Is there a bond in the 5dσ state of BH⁵⁺?

An electron in ℝ³ has H = −½Δ − 5/r_A − 1/r_B in atomic units, with A and B fixed R apart. In ξ = (r_A+r_B)/R and η = (r_B−r_A)/R, the level that becomes 5d in the united atom, 5dσ, has axial angular momentum m = 0, 2 nodes in ξ and 2 nodes in η. With its energy E(R), does W = E + 5/R have a well, or dip under its limit at infinite R?

Bounds are rounded outwards (lower ones down, upper ones up), with distances after "good to" rounded up. The percentage and the limit on t come from the printed numbers, and are rounded down.

3sσ, 4pσ and 5dσ never cross, so at large R they end at −25/18 (n = 3 on A), −25/32 (n = 4 on A) and −1/2 (n = 5 on A), 5dσ with parabolic numbers n₁ = 2, n₂ = 2. There W ≈ −1/2 + 4/R + 12/R³ (uncertified), which repels at long range through the charges 1 and 4 of the fragments.

With E = −2p²/R², 2r_Ar_B(H−E) is the sum of X = −∂(ξ²−1)∂ + p²(ξ²−1) − 6Rξ on ξ > 1 and Y = −∂(1−η²)∂ + p²(1−η²) − 4Rη on |η| < 1. X's third eigenvalue α and Y's third β grow with p and cancel at the level, so 5dσ lies above a trial energy exactly when α + β > 0 there. On Laguerre and Legendre series, X and Y are diagonal plus a sum of squares. Dropping the squares beyond a cut gives exact floors under α and β, and zeroing the coefficients beyond it gives ceilings. At R = 80, cuts at N Laguerre and L Legendre terms give:
N | L | W ≥ | W ≤ | above −1/2?
4 | 16 | −0.8289 | −0.3528 | undecided
4 | 18 | −0.6294 | −0.3921 | undecided
4 | 20 | −0.4949 | −0.4204 | yes
4 | 23 | −0.4702 | −0.4427 | yes
4 | 26 | −0.4528 | −0.4490 | yes
4 | 29 | −0.4502 | −0.4499 | yes

By the virial theorem the product RE falls as R grows, with slope −⟨−½Δ⟩. So a floor under E at R keeps W ≥ −1/2 inwards as far as (RE + 5)/(−1/2). From R = 80:
E(80) ≥ −0.513, so RW ≥ 80×(−0.513) + 5 = −36.04, good to 72.1.
E(72.1) ≥ −0.514, so RW ≥ 72.1×(−0.514) + 5 = −32.0594, good to 64.2.
E(64.2) ≥ −0.516, so RW ≥ 64.2×(−0.516) + 5 = −28.1272, good to 56.3.
E(56.3) ≥ −0.518, so RW ≥ 56.3×(−0.518) + 5 = −24.1634, good to 48.4.
E(48.4) ≥ −0.521, so RW ≥ 48.4×(−0.521) + 5 = −20.2164, good to 40.5.
E(40.5) ≥ −0.525, so RW ≥ 40.5×(−0.525) + 5 = −16.2625, good to 32.6.
E(32.6) ≥ −0.531, so RW ≥ 32.6×(−0.531) + 5 = −12.3106, good to 24.7.
E(24.7) ≥ −0.54, so RW ≥ 24.7×(−0.54) + 5 = −8.338, good to 16.7.
E(16.7) ≥ −0.558, so RW ≥ 16.7×(−0.558) + 5 = −4.3186, good to 8.7.
E(8.7) ≥ −0.604, so RW ≥ 8.7×(−0.604) + 5 = −0.2548, good to 0.6.
E(0.6) ≥ −0.732, so RW ≥ 0.6×(−0.732) + 5 = 4.5608, which isn't negative.
These 11 steps (70 ms) prove W ≥ −1/2 for all R ≤ 80. They exclude neither a well above −1/2 nor one beyond 80. The 4/R alone would allow steps of 4/(1/2) ≈ 8; the first is 7.9, and the shortest but the last 7.9.

At R = 80, E ≤ −0.51247 lies at least 0.0124 under −1/2, which is at least 19.8% of the repulsion 5/80. Multiplying both charges by t and dividing R by t multiplies E by t² and the repulsion by t³, so 5dσ would dip under its limit for t < 0.198.